Free energy of a spin-1/2 Heisenberg cluster of seven sites

Quantum spins a, b, c, d, e, f, g of size 1/2 have H = ΣJ S·S′ = a·b + a·d + a·e + a·f + b·c + c·d + c·f + c·g − (a·c + d·e). With ħ and Boltzmann's constant 1, bound F = −T ln Z at T = 1.

Bounds are rounded outwards (lower ones down, upper ones up), and the gaps between them come from the printed numbers.

There are 2⁷ = 128 states. With X = S(S + 1) = 3/4, the means mₙ of Hⁿ over them are m₁ = 0, m₂ = ΣJ²XX′/3 = (8×(3/4)² + 2×(3/4)²)/3 = 15/8 and, with four triangles, abc, acd, acf and ade, m₃ = (2/3)ΣΠ(JX) − ΣJ³XX′/6 = (2/3)(−4×27/64) − (27/8)/6 = −27/16. Exact integer traces give the next ones as 75/8, −1275/64, 9747/128, −14091/64.

Adding angular momenta, a·(b + d + e + f) ≥ −3/2, −a·c ≥ −1/4, c·(b + d + f + g) ≥ −3/2 and −d·e ≥ −1/4, so H ≥ −7/2. Likewise a·(b + d + e + f) ≤ 1, −a·c ≤ 3/4, c·(b + d + f + g) ≤ 1 and −d·e ≤ 3/4, so H ≤ 7/2.

Z/128 is the mean over the spectrum of φ(x) = exp(−x), whose derivatives alternate in sign. A Gauss, Radau or Lobatto rule replaces the spectrum by a few weighted nodes with the same first K moments. It fixes none, one or both of those two ends as nodes, and the others are the roots of an orthogonal polynomial. By Hermite's remainder it overestimates Z if it has a node at −7/2, and otherwise underestimates it.
K = 2: Radau gives (15/113) φ(−7/2) + (98/113) φ(15/28) ≈ 4.3959 + 0.5076, so F ≥ −6.442.
   Radau gives (98/113) φ(−15/28) + (15/113) φ(7/2) ≈ 1.482 + 0.004, so F ≤ −5.248.
K = 3: Lobatto gives 0.09534 φ(−7/2) + 0.8488 φ(27/166) + 0.05589 φ(7/2) ≈ 3.157 + 0.721 + 0.002, so F ≥ −6.208.
   Gauss, from the roots of 40x² + 36x − 75, gives 0.3439 φ((−9 − √831)/20) + 0.6561 φ((−9 + √831)/20) ≈ 2.279 + 0.243, so F ≤ −5.777.
K = 4: Radau, from the roots of 1156x² − 256x − 1473, gives (463/9056) φ(−7/2) + 0.4419 φ(−1.024) + 0.5070 φ(1.245) ≈ 1.693 + 1.230 + 0.146, so F ≥ −5.974.
   Radau, from the roots of 2164x² + 3244x − 3363, gives 0.26170 φ(−2.2041) + 0.7182 φ(0.7051) + 0.02013 φ(7/2) ≈ 2.372 + 0.355 + 0.001, so F ≤ −5.855.
K = 5: Lobatto, from the roots of 47168x² + 10486x − 63507, gives 0.044030 φ(−7/2) + 0.3737 φ(−1.277) + 0.57515 φ(1.055) + 0.0070860 φ(7/2) ≈ 1.458 + 1.340 + 0.200 + 0.0002, so F ≥ −5.951.
   Gauss, from the roots of 1852x³ + 3550x² − 6065x − 3531, gives 0.120655 φ(−2.8348) + 0.47243 φ(−0.48082) + 0.406915 φ(1.3988) ≈ 2.0544 + 0.7641 + 0.1005, so F ≤ −5.923.
K = 6: Radau, from the roots of 48588x³ + 7010x² − 140045x + 17106, gives 0.03472 φ(−7/2) + 0.21662 φ(−1.8272) + 0.4528 φ(0.1236) + 0.2959 φ(1.559) ≈ 1.150 + 1.347 + 0.400 + 0.062, so F ≥ −5.937.
   Radau, from the roots of x³ + 2.533x² − 2.351x − 2.864, gives 0.094297 φ(−2.9985) + 0.42061 φ(−0.7719) + 0.48194 φ(1.237) + 0.0031480 φ(7/2) ≈ 1.891 + 0.910 + 0.140 + 0.0001, so F ≤ −5.930.

Twenty traces took <0.01 s. Gaps are relative to −T ln 128 − F, which is 1.08 at the last row's midpoint.
K | F ≥ | F ≤ | gap
6 | −5.9369 | −5.9308 | 0.56%
7 | −5.93576 | −5.93482 | 0.087%
8 | −5.93515 | −5.93500 | 0.014%
9 | −5.935111 | −5.935091 | 0.0019%
10 | −5.9350983 | −5.9350958 | 0.00023%
11 | −5.93509776 | −5.93509748 | 2.6×10⁻⁵%
For the lower bound at K = 6, the bond-by-bond floor −13/2 gives −5.9560, and the floor −3.44 from a certified diagonalization gives −5.9365.

The susceptibility has χT = tr M²e^(−H/T)/Z, with M = ΣSᶻ. The same rules bound that trace, on the spectrum weighted by M², and it is divided by the opposite bound on Z. The mean of M² over all states is ΣX/3 = 7/4, that of M²H is (2/9)ΣJXX′ = 3/4, and higher powers of H give 93/32, 9/64, 183/16, −3753/256. With K = 12:
T | F ≥ | F ≤ | χT ≥ | χT ≤
4 | −19.659 | −19.658 | 1.554 | 1.555
2 | −10.231 | −10.230 | 1.361 | 1.362
1 | −5.936 | −5.935 | 1.089 | 1.090
1/2 | −4.325 | −4.323 | 1.013 | 1.014
1/4 | −3.805 | −3.802 | 1.14 | 1.16